Critical couplings of the finite-range well −r⁴ ln r, from Birman–Schwinger traces

In the continuum in three dimensions, H = −∇² − g v(r) (ħ = 1, mass ½), with v(r) = −r⁴ ln r for r < 1 and v = 0 beyond. Bound states with ℓ = 0 appear at couplings g₁ < g₂ < …. Bound the first two from the sums Tₙ = Σⱼ gⱼ⁻ⁿ, then repeat for ℓ = 1 and for ℓ = 2.

Bounds are rounded outwards (lower ones down, upper ones up). Percentages come from the printed numbers.

At zero energy the radial function is f, with f″ + 2f′/r = −g v f and f(0) = 1. It joins 1/r at r = 1 when the Jost function D(g) = f(1) + f′(1) vanishes. In f = Σ(−g)ⁿfₙ, with f₀ = 1, the step from v fₙ to fₙ₊₁ turns r^p into r^(p+2)/((p + 2)(p + 3)). Logarithms follow by differentiating in p. With D = Σ(−g)ⁿdₙ, so that dₙ₊₁ = ∫₀¹ r v fₙ dr:

v f₀ = −r⁴ ln(r)
f₁ = 13r⁶/1764 − r⁶ ln(r)/42
d₁ = 1/36 ≈ 0.02777778
d₂ = 5/63504, d₃ = 209/2511329184, d₄ ≈ 4.584981×10⁻¹¹

Decimals are shown rounded, and later steps use unrounded values. D is the determinant Π(1 − g/gⱼ) of a positive kernel, so T₁ = d₁, T₂ = d₁T₁ − 2d₂, and so on by Newton's identities:

T₂ = 1/1296 − 5/31752 = 13/21168 ≈ 0.00061413454
T₃ = 13/762048 − 5/2286144 + 209/837109728 = 4747/313916148 ≈ 0.000015121873
T₄ ≈ 4.2005202×10⁻⁷ − 4.8354005×10⁻⁸ + 2.3117461×10⁻⁹ − 1.8339923×10⁻¹⁰ ≈ 3.7382636×10⁻⁷

Positivity means Tₙ^(−1/n) < g₁ < Tₙ₋₁/Tₙ. By Bonferroni's inequalities, the first zero of D cut off at order n is a lower bound for odd n and an upper one for even n. A validated node count gives 40.4421416 < g₁ < 40.4421417, and brackets give each printed bound's relative error, from the middle of that interval.

n | Tₙ^(−1/n) | Tₙ₋₁/Tₙ | zero at order n
1 | 36.0 (11%) | none | 36.0 (11%)
2 | 40.352 (0.22%) | 45.3 (12%) | 40.70 (0.64%)
3 | 40.4387 (0.0085%) | 40.62 (0.44%) | 40.4365 (0.014%)
4 | 40.44199 (0.00037%) | 40.4516 (0.023%) | 40.442218 (0.00019%)

Four traces also define a 2×2 Ritz problem, (T₁ − gT₂)(T₃ − gT₄) = (T₂ − gT₃)², or g² − 1207.508g + 47202.81 = 0. Its roots G₁ ≈ 40.44582 and G₂ ≈ 1167.1 give g₁ ≤ 40.4459, 2.5 times closer than T₃/T₄, and g₂ ≤ 1168. Taking G₂⁻⁴ ≈ 5.39×10⁻¹³ out of T₄ gives g₁ ≥ 40.44200, barely above 40.44199. Taking G₁⁻² ≈ 0.00061130 out of T₂ gives g₂ ≥ 593, which is 9.1% below the node count's g₂ ≈ 652.26.

For ℓ = 1, the divisor is (p + 2)(p + 5) and D = f(1) + f′(1)/3:
v f₀ = −r⁴ ln(r)
f₁ = 5r⁶/972 − r⁶ ln(r)/54
d₁ = 1/108 ≈ 0.009259259
v f₁ = −5r¹⁰ ln(r)/972 + r¹⁰ ln²(r)/54
f₂ = 17r¹²/2187000 − 13r¹² ln(r)/218700 + r¹² ln²(r)/9720
d₂ = 5/419904 + 1/139968 = 1/52488 ≈ 0.00001905197
d₃ = 641/38263752000, d₄ ≈ 8.121639×10⁻¹²
T₂ = 1/11664 − 1/26244 = 5/104976 ≈ 0.00004762993
T₃ = 5/11337408 − 1/5668704 + 641/12754584000 = 251/797161500 ≈ 3.148672×10⁻⁷
T₄ ≈ 2.915437×10⁻⁹ − 9.074443×10⁻¹⁰ + 1.551125×10⁻¹⁰ − 3.248655×10⁻¹¹ ≈ 2.130619×10⁻⁹
Then g² − 2021.835g + 276436.0 = 0, so 147.189 ≤ g₁ ≤ 147.49 and, from T₂, 777 ≤ g₂ ≤ 1875.

For ℓ = 2, the divisor is (p + 2)(p + 7) and D = f(1) + f′(1)/5:
v f₀ = −r⁴ ln(r)
f₁ = 17r⁶/4356 − r⁶ ln(r)/66
d₁ = 1/180 ≈ 0.005555556
d₂ = 7/784080, d₃ = 29/4333708170, d₄ ≈ 2.886937×10⁻¹²
T₂ = 1/32400 − 7/392040 = 17/1306800 ≈ 0.00001300888
T₃ = 17/235224000 − 7/141134400 + 29/1444569390 = 9263/216685408500 ≈ 4.274861×10⁻⁸
T₄ ≈ 2.374923×10⁻¹⁰ − 1.161388×10⁻¹⁰ + 3.717627×10⁻¹¹ − 1.154775×10⁻¹¹ ≈ 1.469820×10⁻¹⁰
Then g² − 3077.697g + 806618.7 = 0, so 287.20 ≤ g₁ ≤ 289.3 and, from T₂, 971 ≤ g₂ ≤ 2789.

In these two cases node counts give g₁ ≈ 147.215 and 287.45, and g₂ ≈ 907.41 and 1194.2, so g₂/g₁ goes from 16.1 to 6.16 and 4.15. Bargmann's 1/T₁ now falls short of g₁ by 27% and 37%, and T₂^(−1/2) by 1.6% and 3.5%. Since 289.3 < 593, the first ℓ = 2 level binds before the second ℓ = 0 level.